Inner projections for two particles on a 4-sphere, with dipolar repulsion

Two spin-½ fermions on the surface of a 4-sphere in ℝ⁵ have H = −½(∇₁² + ∇₂²) + V, with V = 8/r³ along the chord r, for unit radius. E is the second level of symmetry ³Pᵉ, whose states are functions of r times x₁y₂ − x₂y₁.

Bounds are rounded outwards (lower ones down, upper ones up). Gaps come from the printed numbers.

Write the state as f(r) times the free state with orbital momenta 1 and 1. On f, H = 4 + K + V, and means ⟨…⟩ have the weight r⁵(4 − r²)² on [0, 2]. Here Krᵏ = ¼k(k + 10) rᵏ − k(k + 4) rᵏ⁻², so Kr = −5/r + (11/4)r and Kr² = −12 + 6r². Its levels are 0, 6, 14, 24, … ⟨Krᵏ⟩ = 0 and ⟨r⟩ = 320/231 give ⟨r⁻¹⟩ = 16/21, ⟨r²⟩ = 2, ⟨r³⟩ = 1280/429, ⟨r⁴⟩ = 32/7, ⟨r⁵⟩ = 1024/143, ⟨r⁶⟩ = 80/7 and ⟨r⁷⟩ = 4096/221.

Schwarz's inequality gives V ≥ |g⟩⟨g|/⟨g²/V⟩ for any g. Choosing g = (K − ε)f makes this weaker repulsion solvable: it lifts as many of K's levels above ε as the quadratic form G = ⟨fg⟩ + ⟨g²/V⟩ has negative directions. Try f = 1 − (1/2)r², with Kf = 6 − 3r² and 1/V = r³/8:
⟨f²⟩ = ⟨1 − r² + (1/4)r⁴⟩ = 1 − 2 + 8/7 = 1/7
⟨r³f²⟩ = ⟨r³ − r⁵ + (1/4)r⁷⟩ = 1280/429 − 1024/143 + 1024/221 = 256/561.
So G = (32/561)(ε − 6)² − (1/7)(ε − 6), negative from 6.000 to 8.504. Hence E − 4 ≥ 8.504.

At ε = 10.64, one of two levels must be lifted:
f = 1 − 2.95r + 1.5r²
g = 14.75/r − 28.64 + 23.2755r − 6.96r²
⟨fg⟩ ≈ −0.44240
⟨g²/V⟩ ≈ 0.44167.
G ≈ −0.00073 < 0, so E − 4 ≥ 10.64. Bazley's projection on 2, 3, 4, 8 and 16 of K's eigenfunctions gives 9.904, 10.962, 11.0247, 11.02941 and 11.0296382.

Building f from the first n of 1, r, r², …, with Rayleigh–Ritz in the same, encloses E − 4. Gaps are relative to V's shift of this level, about 5.03.
n | lower | upper | gap | time
3 | 10.64 | 11.48 | 17% | 20 ms
4 | 11.0290 | 11.0302 | 0.024% | 20 ms
6 | 11.029629 | 11.029680 | 0.0010% | 30 ms
8 | 11.029634 | 11.029649 | 0.00030% | 30 ms
12 | 11.029641062 | 11.029641102 | 8.0×10⁻⁷% | 60 ms
So 15.029641062 ≤ E ≤ 15.029641102.